A donor with 19 nuclei, in a field

An electron spin 1/2 has H = 40 Sᶻ + Σ A S·I (model values, MHz) with 1 × ³¹P (I = 1/2, A = 40), 6 × ²⁹Si (I = 1/2, A = 4) and 12 × ²⁹Si (I = 1/2, A = 1). Bound the lowest energy E at M = Sᶻ + Σ Iᶻ = −6, 0 and 7.

Bounds are rounded outwards (lower ones down, upper ones up), and the pieces' minima and the coefficients in Hψ/ψ are rounded down. Gains and percentages come from the printed bounds.

A star of bonds has no sign problem, so by Perron–Frobenius each group's total spin K is maximal in the lowest state, K = (1/2, 3, 6). Give each a piece A S·K + βSᶻ − μm, with m = Sᶻ + Kᶻ. These sum to H − μM if Σβ = 40 + 2μ, and then E ≥ μM + the sum of their minima. Their lower Breit–Rabi levels are −A/4 − μm − ½√(A²(K+½)² + 2Aβm + β²), or AK/2 ± β/2 − μm in the stretched states m = ±(K+½). With μ = 0, β = (40, 0, 0) gives E ≥ −38.285 − 8.000 − 3.500 = −49.785 at every M.

Barta's bound is E ≥ min Hψ/ψ for any ψ > 0, with the off-diagonal elements made negative. View a group as 2K qubits with n up, and take ψ = Π zⁿ. To the diagonal energy, flip-flops add −Σ|A|z(2K − n)/2 with the electron up, and −Σ|A|n/(2z) with it down.

M = −6. The basis state Sᶻ = −1/2, Kᶻ = (1/2, 0, −6) gives E ≤ −(40 + 40×1/2 − 1×6)/2 = −27. With μ = −1.4 the minima are:
  A = 40, β = 20, at m = 0: −10 − ½√(40² + 20²) ≥ −32.361
  A = 4, β = 10.2, at m = −3/2: −1 − 2.1 − ½√(14² − 122.4 + 10.2²) ≥ −9.765
  A = 1, β = 7, at m = −11/2: −0.25 − 7.7 − ½√(6.5² − 77 + 7²) ≥ −9.838
So E ≥ −32.361 − 9.765 − 9.838 + 8.4 = −43.564. With z = (1.63, 1.14, 0.154), Hψ/ψ is at least:
  electron up, Σn = 3: −46.204 + 52.6n₁ + 4.28n₂ + 0.577n₃, least at (0, 0, 3): −44.473
  electron down, Σn = 4: −1 − 32.27n₁ − 3.755n₂ − 3.747n₃, least at (1, 3, 0): −44.535
So E ≥ −44.535 by Barta. Diagonalizing 16 states certifies [−37.2586, −37.2585], with ⟨Kᶻ⟩ ≈ (0.31, −0.05, −5.94).

M = 0. The basis state Sᶻ = −1/2, Kᶻ = (1/2, 3, −3) gives E ≤ −(40 + 40×1/2 + 4×3 − 1×3)/2 = −34.5. With μ = −0.4 the minima are:
  A = 40, β = 30, at m = 0: −10 − ½√(40² + 30²) ≥ −35.000
  A = 4, β = 3.2, at m = 3/2: −1 + 0.6 − ½√(14² + 38.4 + 3.2²) ≥ −8.221
  A = 1, β = 6, at m = −3/2: −0.25 − 0.6 − ½√(6.5² − 18 + 6²) ≥ −4.732
So E ≥ −35.000 − 8.221 − 4.732 = −47.953. With z = (1.76, 1.76, 1.76), Hψ/ψ is at least:
  electron up, Σn = 9: −65.88 + 55.2n₁ + 5.52n₂ + 1.38n₃, least at (0, 0, 9): −53.46
  electron down, Σn = 10: −1 − 31.364n₁ − 3.137n₂ − 0.785n₃, least at (1, 6, 3): −53.541
So E ≥ −53.541 by Barta. Diagonalizing 28 states certifies [−42.1058, −42.1057], with ⟨Kᶻ⟩ ≈ (0.38, 2.91, −2.92).

M = 7. The basis state Sᶻ = −1/2, Kᶻ = (1/2, 3, 4) gives E ≤ −(40 + 40×1/2 + 4×3 + 1×4)/2 = −38. With μ = 0 the minima are:
  A = 40, β = 40, at m = 0: −10 − ½√(40² + 40²) ≥ −38.285
  A = 4, β = 0, at m = −5/2: −1 − ½√(14² + 0²) ≥ −8.000
  A = 1, β = 0, at m = −11/2: −0.25 − ½√(6.5² + 0²) ≥ −3.500
So E ≥ −38.285 − 8.000 − 3.500 = −49.785. With z = (2.37, 4.26, 20), Hψ/ψ is at least:
  electron up, Σn = 16: −217.52 + 67.4n₁ + 10.52n₂ + 10.5n₃, least at (0, 4, 12): −49.44
  electron down, Σn = 17: −1 − 28.439n₁ − 2.47n₂ − 0.525n₃, least at (1, 6, 10): −49.509
So E ≥ −49.509 by Barta. Diagonalizing 12 states certifies [−44.8107, −44.8106], with ⟨Kᶻ⟩ ≈ (0.41, 2.97, 4.03).

Each bound's distance from the upper end of E's enclosure, relative to that end's gain below the basis state. The last two bounds optimize a log ψ that is quadratic in the n's:
M | gain | pieces | Barta | quadratic, lower | quadratic, upper
−6 | 10.2585 | 61% | 71% | −37.44 (1.8%) | −37.2537 (0.047%)
0 | 7.6057 | 77% | 150% | −42.53 (5.6%) | −42.1004 (0.070%)
7 | 6.8106 | 73% | 69% | −44.93 (1.8%) | −44.8101 (<0.01%)